Local energies of the spin-(½, 1) XXZ chain with a staggered field along z

Each cell n ∈ ℤ has spins aₙ and bₙ of lengths ½ and 1 (ħ = 1), and

H = Σₙ [aˣₙbˣₙ + aʸₙbʸₙ + bˣₙaˣₙ₊₁ + bʸₙaʸₙ₊₁ + 3 (aᶻₙbᶻₙ + bᶻₙaᶻₙ₊₁) + 0.25 aᶻₙ − 0.25 bᶻₙ].

Bound the ground-state energy per cell, e, by Barta's inequality with Jastrow functions.

Bounds are rounded outwards (lower ones down, upper ones and ⟨H⟩ up), but a fraction's decimal after ≈ is rounded to the nearest. Gaps come from the printed bounds.

Turning every aₙ by π about z leaves no positive off-diagonal element. The ground state is then nonnegative, so for any ψ > 0, e is an average of the local energy Hψ/ψ per cell over configurations, and at least its minimum. For spins of length s and z component m, put ψ = φ Π √binomial(2s, s + m). A step from m to m ± 1 then contributes s ∓ m in place of a square root. A pattern lists the sites in the order a₁, b₁, a₂, … and repeats. In patterns, +, 0 and − are m = 1, 0 and −1.

For φ = 1 the local energy is 2.875 on ↑+, −0.875 on ↑0, −4.625 on ↑−, −5.375 on ↓+ and −3.25 on ↓+↓0, and a search of all patterns finds nothing lower than −5.375.

For φ = Πₙ u^(bᶻₙ) v^((bᶻₙ)²), lowering aᶻₙ and raising bᶻₙ multiplies φ by u v^(2bᶻₙ + 1); lowering bᶻₙ and raising aᶻₙ₊₁, by u⁻¹ v^(−2bᶻₙ + 1) (with the values before the move).

pattern | local energy | at u = 3/2, v = 5/2
↑+ | 2.875 | 2.8750
↑0 | 0.125 − uv | −3.6250
↑− | −2.625 − 2uv⁻¹ | −3.8250
↓+ | −3.375 − 2u⁻¹v⁻¹ | −3.9083
↑0↑− | −1.25 − uv⁻¹ − 0.5uv | −3.7250

Each piece of the local energy depends on at most two consecutive spins, so a configuration is a path through overlapping words, and the lowest is a cycle. The table shows a few, including the lowest from a search of them all, the pattern ↓+, so e ≥ −469/120 ≈ −3.9083.

For φ = Πₙ u^(bᶻₙ) v^(2 (aᶻₙbᶻₙ + bᶻₙaᶻₙ₊₁)), lowering aᶻₙ and raising bᶻₙ multiplies φ by u v^(−2bᶻₙ₋₁ − 2bᶻₙ + 2aᶻₙ₊₁ − 1); lowering bᶻₙ and raising aᶻₙ₊₁, by u⁻¹ v^(−2aᶻₙ + 2bᶻₙ + 2bᶻₙ₊₁ − 1).

pattern | local energy | at u = 7/3, v = 2/3
↑+ | 2.875 | 2.8750
↑0 | 0.125 − u | −2.2083
↑− | −2.625 − 2uv⁴ | −3.5468
↓+ | −3.375 − 2u⁻¹v⁴ | −3.5443
↑+↓− | −0.5(u⁻¹v⁻² + uv⁻²) | −3.1071
↑+↓+↑0↓0 | −0.125 − 0.25(u⁻¹v⁻² + uv⁻⁴) − 0.5u⁻¹v² | −3.4144

With words of four spins, the search finds no cycle below the pattern ↑−, so e ≥ −6895/1944 ≈ −3.5468.

A matrix-product state of bond dimension 16 gives e ≤ −3.527755. Each row below optimizes one factor for every product of z components of its type, but for the conserved total, whose factor affects only ⟨H⟩ and is tuned for that. Distances count places in the order above. The factors printed above were simplified, so a row of the same type can do better. A gap is the distance to −3.527755 as a fraction of |e| ≈ 3.527755.

products | factors | e ≥ | gap | some lowest patterns | ⟨H⟩ in ψ | time without ⟨H⟩
one site | 2 | −3.87501 | 9.8% | ↑0, ↑−, ↓+ | −1.001 | 0.01 s
pairs, distance ≤ 1 | 4 | −3.5372 | 0.27% | ↑−, ↓+, ↑+↓− | −3.164 | 0.02 s
pairs, distance ≤ 2 | 6 | −3.5321 | 0.12% | ↑−, ↓+, ↑+↓0 | −2.889 | 0.03 s
pairs, distance ≤ 3 | 8 | −3.5315 | 0.11% | ↑−, ↓+, ↑+↓+↑− | −3.136 | 0.05 s
pairs, distance ≤ 4 | 10 | −3.5307 | 0.083% | ↑−, ↓+, ↑+↓+↓0 | −3.107 | 0.3 s
degree ≤ 4, distance ≤ 1 | 6 | −3.5353 | 0.21% | ↑−, ↓+, ↑+↓− | −3.118 | 0.03 s
degree ≤ 4, distance ≤ 2 | 16 | −3.5313 | 0.10% | ↑0, ↑−, ↓+ | −3.392 | 0.2 s

So local energies and that state give −3.5307 ≤ e ≤ −3.527755. The lower bound comes from the optimized factors of the row “pairs, distance ≤ 4”, by a separate certificate that is not printed. For comparison, locally translation-invariant density matrices on seven spins give e ≥ −3.527758 (2 s). Altogether, with those density matrices, −3.527758 ≤ e ≤ −3.527755.